Exactly solvable pieces for the spin-1/2 Heisenberg model on a partly triangle-decorated Union Jack lattice, J = (1, 2/3, 2/3)

Spins 1/2 sit on the infinite Union Jack lattice with an extra site joined to both ends of each bond of one kind. Its 2D cell has four sites (A, B, C1, C2), and A(1,0) is A shifted by (1,0) cells. Each cell's ten bonds form three symmetry classes:
class 1, J₁ = 1: A–A(1,0), A–A(0,1) (original bonds, making a connected net)
class 2, J₂ = 2/3: A–C1, A–C1(0,1), A–C2, A–C2(−1,0) (making a connected net)
class 3, J₃ = 2/3: A–B, A–B(−1,0), A–B(0,−1), A–B(−1,−1) (original bonds, making a connected net)
H = Σ J Sᵢ·Sⱼ counts each bond once, with ħ = 1. Bound the ground-state energy per site, e.

Decimal bounds are rounded outwards (lower ones down, upper ones up). Gaps and percentages come from the printed numbers.

Let cₖ be the mean of ⟨S·S⟩ over class k. The classes have 1/2, 1 and 1 bonds per site, so e = (1/2)c₁ + (2/3)c₂ + (2/3)c₃. An operator inequality on a small piece, averaged over its symmetry copies, constrains c₁, c₂ and c₃ in any state. Minimizing e under such constraints gives a lower bound. A piece's sites are numbered as listed, and a sum of spins shares its letter with its quantum number.

Single bonds allow −3/4 ≤ c₁, c₂, c₃ ≤ 1/4, so e ≥ −11/8, with the optimum c = (−3/4, −3/4, −3/4).

Stars.
(a) On the eight-arm star {A, B, C1, C2, B(−1,0), B(0,−1), C1(0,1), C2(−1,0), B(−1,−1)}, K = S₂+…+S₉ and T = S₁+K give S₁·K = (1/2)T(T+1) − (1/2)K(K+1) − 3/8, with minimum −5/2 at (K, T) = (4, 7/2) (next −2 at (3, 5/2), then −3/2 at (2, 3/2)). Its bonds 1–3, 1–4, 1–7, 1–8 (class 2) and 1–2, 1–5, 1–6, 1–9 (class 3) give 4c₂ + 4c₃ ≥ −5/2, which the last optimum's −6 violates.
(b) On the twelve-arm star {A, B, C1, C2, A(1,0), A(−1,0), A(0,1), A(0,−1), B(−1,0), B(0,−1), C1(0,1), C2(−1,0), B(−1,−1)}, K = S₂+…+S₁₃ and T = S₁+K give S₁·K = (1/2)T(T+1) − (1/2)K(K+1) − 3/8, with minimum −7/2 at (K, T) = (6, 11/2) (next −3 at (5, 9/2), then −5/2 at (4, 7/2)). Its four class-1, four class-2 and four class-3 bonds give 4c₁ + 4c₂ + 4c₃ ≥ −7/2, which the last optimum's −9 violates.
By (a) and (b), e = (1/24)(4c₂ + 4c₃) + (1/8)(4c₁ + 4c₂ + 4c₃) ≥ −5/48 − 7/16 = −13/24, now at c = (−1/4, −3/8, −1/4).

Simplices.
(c) On the triangle {A, B, A(0,1)}, T = S₁+S₂+S₃ gives S₁·S₂ + S₁·S₃ + S₂·S₃ = (1/2)T(T+1) − 9/8, with minimum −3/4 at T = 1/2 (next 3/4 at 3/2). Its bonds 1–3 (class 1) and 1–2, 2–3 (class 3) give c₁ + 2c₃ ≥ −3/4, which the last optimum's −3/4 just meets.
(d) The triangle {A, C1, A(0,−1)} has the levels of (c). Its bonds 1–3 (class 1) and 1–2, 2–3 (class 2) give c₁ + 2c₂ ≥ −3/4, which the last optimum's −1 violates.
By (a), (c) and (d), e = (1/24)(4c₂ + 4c₃) + (1/4)(c₁ + 2c₃) + (1/4)(c₁ + 2c₂) ≥ −5/48 − 3/16 − 3/16 = −23/48, now at c = (−1/8, −5/16, −5/16).

Complete multipartite pieces gain nothing, as c = (−1/8, −5/16, −5/16) still satisfies all 6 inequalities kept for these pieces, which aren't listed here.

Pieces with weighted inner bonds.
(e) On the 5-site piece {A, A(1,0), B, C2, B(0,−1)}, K = S₁+S₂, L = S₃+S₄+S₅ and T = K+L give 2K·L + 5S₁·S₂ = T(T+1) − L(L+1) + (3/2)K(K+1) − 15/4, with minimum −15/4 at (K, L, T) = (0, 1/2, 1/2), (0, 3/2, 3/2) and (1, 3/2, 1/2) (next −3/4 at (1, 1/2, 1/2) and (1, 3/2, 3/2)). Its bonds 1–2 (class 1), 1–4, 2–4 (class 2) and 1–3, 1–5, 2–3, 2–5 (class 3), counted with their weights, give 5c₁ + 4c₂ + 8c₃ ≥ −15/4, which the last optimum's −35/8 violates.
(f) On the four-triangle windmill {A, C1, A(0,−1), C2, A(1,0), A(−1,0), C2(−1,0), A(0,1), C1(0,1)}, K = S₂+S₃, L = S₄+S₅, M = S₆+S₇, N = S₈+S₉, P = K+L+M+N and T = S₁+P give 2S₁·P + S₈·S₉ + S₆·S₇ + S₄·S₅ + S₂·S₃ = T(T+1) − P(P+1) + (1/2)N(N+1) + (1/2)M(M+1) + (1/2)L(L+1) + (1/2)K(K+1) − 15/4, with minimum −4 at (K, L, M, N, P, T) = (0, 0, 0, 1, 1, 1/2), (0, 0, 1, 1, 2, 3/2), (0, 1, 1, 1, 3, 5/2) and (1, 1, 1, 1, 4, 7/2) (next −3), up to swapping like groups of sites. Its four class-1 and eight class-2 bonds, counted with their weights, give 8c₁ + 12c₂ ≥ −4, which the last optimum's −19/4 violates.
By (a), (e) and (f), e = (5/138)(4c₂ + 4c₃) + (3/46)(5c₁ + 4c₂ + 8c₃) + (1/46)(8c₁ + 12c₂) ≥ −25/276 − 45/184 − 2/23 = −233/552, now at c = (−1/92, −15/46, −55/184).

Trial states give upper bounds.
Put B, C1 and C2 down and A up in every cell. Then 0 of 2, 4 of 4 and 4 of 4 bonds are antiparallel, so c = (1/4, −1/4, −1/4) and e ≤ −5/24 < −0.2083.
On each antiparallel bond, with i up and j down, now apply exp(−2iθ SˣᵢSʸⱼ), and write s = sin θ, u = cos θ. These gates commute, and a partner of spin S shortens a site's mean spin by u^(2S). Summing 2S over a site's partners gives m = 8 (A), 4 (B) and 2 (C1, C2). With g = uᵐ⁻¹, a gated bond's ⟨S·S⟩ is multiplied by gᵢgⱼ + s(gᵢ + gⱼ), and any other's by u^(2S) for each partner that its ends don't share:
  c₁ = (1/4)u¹⁰
  c₂ = −(1/4)u⁸ − (1/4)su − (1/4)su⁷
  c₃ = −(1/4)u¹⁰ − (1/4)su³ − (1/4)su⁷
At s = 0.27, c ≈ (0.1712, −0.3015, −0.2833) and e ≤ −0.3042.

Each row keeps the pieces above it, except in the last column. Gaps run from the exact fractions above to the −0.3042 of the gated state, relative to its magnitude.
pieces added | inequalities kept for these pieces (the strongest for each left side) | e ≥ | gap | e ≥ from these and single bonds
single bonds | 6 | −1.3750 | 352% | −1.3750
stars | 22 | −0.5417 | 78% | −0.5417
simplices | 2 | −0.4792 | 58% | −0.5417
complete multipartite pieces | 6 | −0.4792 | 58% | −0.7917
pieces with weighted inner bonds | 76 | −0.4222 | 39% | −0.4456
The last column also rests on:
  2c₂ + 2c₃ ≥ −2, from equal weights on the square {A, A(1,0), B, C2} (opposite corners first)
  4c₁ + 4c₃ ≥ −2, from equal weights on the square pyramid {B, A, A(1,1), A(1,0), A(0,1)}
  2c₁ + 7c₂ ≥ −11/4, from weights 2 (1–2, 1–3, 1–4, 1–5) and 1 (4–5) on the 5-site piece {A, C1, C1(0,1), C2, A(1,0)}
  2c₁ + 8c₃ ≥ −5/2, from weights 2 (1–2, 1–3, 1–4, 1–5) and 1 (2–3, 4–5) on the bow tie {B, A, A(0,1), A(1,0), A(1,1)}
  for simplices, e = (1/6)(−c₁) + (1/3)(c₁ + 2c₃) + (1/3)(c₁ + 2c₂) ≥ −1/24 − 1/4 − 1/4 = −13/24
  for complete multipartite pieces, e = (1/2)c₂ + (1/12)(2c₂ + 2c₃) + (1/8)(4c₁ + 4c₃) ≥ −3/8 − 1/6 − 1/4 = −19/24
  for pieces with weighted inner bonds, e = (2/39)(2c₁ + 7c₂) + (1/156)(2c₁ + 8c₃) + (1/13)(5c₁ + 4c₂ + 8c₃) ≥ −11/78 − 5/312 − 15/52 = −139/312
Of the inequalities kept in all rows together, 96 aren't printed above, as no bound in the table needs them.

So −0.4222 ≤ e ≤ −0.3042. The gated state leaves slack 0.1608 in (a), 1.1336 in (e) and 1.7516 in (f). Multiplied by 5/138, 3/46 and 1/46, that is 5%, 63% and 32% of the gap of 0.1180. With e ≤ −0.3042, single bonds and the lettered inequalities force −0.605 ≤ c₁ ≤ 0.225; −0.484 ≤ c₂ ≤ 0.070; −0.488 ≤ c₃ ≤ −0.072.

Varying J₂ alone also uses:
  4c₂ ≥ −3/2, from equal weights on the four-arm star {A, C1, C2, C1(0,1), C2(−1,0)}
  4c₁ ≥ −3/2, from equal weights on the four-arm star {A, A(1,0), A(−1,0), A(0,1), A(0,−1)}
  8c₁ + 12c₃ ≥ −4, from weights 2 (1–2, 1–3, 1–4, 1–5, 1–6, 1–7, 1–8, 1–9) and 1 (2–3, 4–5, 6–7, 8–9) on the four-triangle windmill {A, B, A(1,0), A(−1,0), B(−1,−1), A(0,1), B(−1,0), A(0,−1), B(0,−1)}
The bound is then a broken line:
J₂ | optimal c | e ≥
0 to 1/12 | (−3/8, −1/12, −1/12) | −35/144 − (1/12)J₂
1/12 to 11/24 | (−1/12, −5/18, −5/18) | −49/216 − (5/18)J₂
11/24 to 17/12 | (−1/92, −15/46, −55/184) | −113/552 − (15/46)J₂
17/12 to 2 | (1/16, −3/8, −1/4) | −13/96 − (3/8)J₂